Two electrons in a prolate quantum dot

Two electrons in a trap with frequencies 1.5, 1.5 and 1 have the relative Hamiltonian H = p² + ¼[2.25(x² + y²) + z²] + λ/r on ℝ³, in oscillator units, with λ = 14. E₁ ≤ E₂ ≤ … are its singlet levels that are odd in z, with angular momentum 1 about that axis.

Bounds, including ρ, are rounded outwards (lower ones down, upper ones up). Gaps come from the printed numbers.

At λ = 0, the levels (i + ½) + 1.5(j + 1), with i odd and j = 1, 3, …, begin with 4.5 at (1, 1), 6.5 at (3, 1), 7.5 at (1, 3), 8.5 at (5, 1), 9.5 at (3, 3), 10.5 at (1, 5), 10.5 at (7, 1), 11.5 at (5, 3), 12.5 at (3, 5), 12.5 at (9, 1) and 13.5 at (1, 7). The tangent 14/r ≥ 21/3.24 − 7r²/3.24³ takes 0.82323 off each squared trap frequency, leaving modes 0.4204 and 1.1945. So E₁ ≥ 9.501 from 6.4815 + 1.5 × 0.4204 + 2 × 1.1945 and E₂ ≥ 10.341 from 6.4815 + 3.5 × 0.4204 + 2 × 1.1945.

Trial functions are rᵏ Y(l, m = 1) exp(−0.3r²), with θ the angle from the z axis and |l| ≤ k ≤ D. H sends rᵏ to [l(l + 1) − k(k + 1)]rᵏ⁻² + λrᵏ⁻¹ + (1.2k + 1.8)rᵏ + (0.2025 − 0.3125 cos²θ)rᵏ⁺², and between l = 2, 4 and 6, cos²θ has diagonal 3/7, 37/77, 27/55 and couplings √(8/147) and √(280/4719).

Levels rise with λ, and if Eₙ₊₁ ≥ ρ, a state with mean η < ρ and variance σ² proves Eₙ ≥ η − σ²/(ρ − η). So start from E₁₁ ≥ 13.5, and raise λ while the Ritz value of E₁₀ (D = 28) stays under that.
λ | Ritz values just below η | η − σ²/(ρ − η) | from here on
3 | 11.42, 11.59, 12.41, 13.35 | 13.4397 − (1.9×10⁻¹²)/(13.5 − 13.4397) | E₁₀ ≥ 13.439
3 | 10.51, 11.42, 11.59, 12.41 | 13.3514 − (1.0×10⁻¹¹)/(13.439 − 13.3514) | E₉ ≥ 13.351
6 | 10.48, 11.48, 12.31, 12.64 | 13.2946 − (2.6×10⁻¹³)/(13.351 − 13.2946) | E₈ ≥ 13.294
7.75 | 10.44, 11.03, 12.03, 12.82 | 13.2196 − (4.4×10⁻¹⁴)/(13.294 − 13.2196) | E₇ ≥ 13.219
9 | 9.72, 10.87, 11.42, 12.41 | 13.1790 − (7.8×10⁻¹³)/(13.219 − 13.1790) | E₆ ≥ 13.178
11.25 | 9.03, 10.45, 11.61, 12.11 | 13.0933 − (1.7×10⁻¹⁴)/(13.178 − 13.0933) | E₅ ≥ 13.093
14 | 9.95, 11.33, 12.48 | 12.9288 − (3.5×10⁻¹⁴)/(13.093 − 12.9288) | E₄ ≥ 12.928

At λ = 14, take ρ = 12.928. On the lowest three Ritz vectors, each negative eigenvalue μ of H − ρ against (H − ρ)² gives one of Lehmann's lower bounds ρ + 1/μ, from E₃ down. E₁'s gap is relative to its Coulomb shift 5.45.
D | functions | E₃ | E₂ | E₁ | σ² for E₁ | gap | time
4 | 4 | [10.58, 13.06] | [9.55, 12.20] | ≤ 10.102 | 0.43 | – | 6 ms
6 | 9 | [11.71, 12.59] | [11.06, 11.49] | [9.938, 9.969] | 0.066 | 0.57% | 9 ms
8 | 16 | [12.31, 12.50] | [11.283, 11.345] | [9.9525, 9.9547] | 0.0058 | 0.040% | 10 ms
12 | 36 | [12.4743, 12.4774] | [11.32621, 11.32657] | [9.9538068, 9.9538112] | 1.3×10⁻⁵ | 8.1×10⁻⁵% | 20 ms
16 | 64 | [12.4772009, 12.4772097] | [11.32650799, 11.32650858] | [9.953810004, 9.953810009] | 1.2×10⁻⁸ | 9.2×10⁻⁸% | 40 ms
For E₁ alone, ρ = 10.341 would have served too. E₁'s trial state has weights 0.7712, 0.2084, 0.0193, 0.0011 in l = 2, 4, 6, 8, and under 0.0001 in each other l.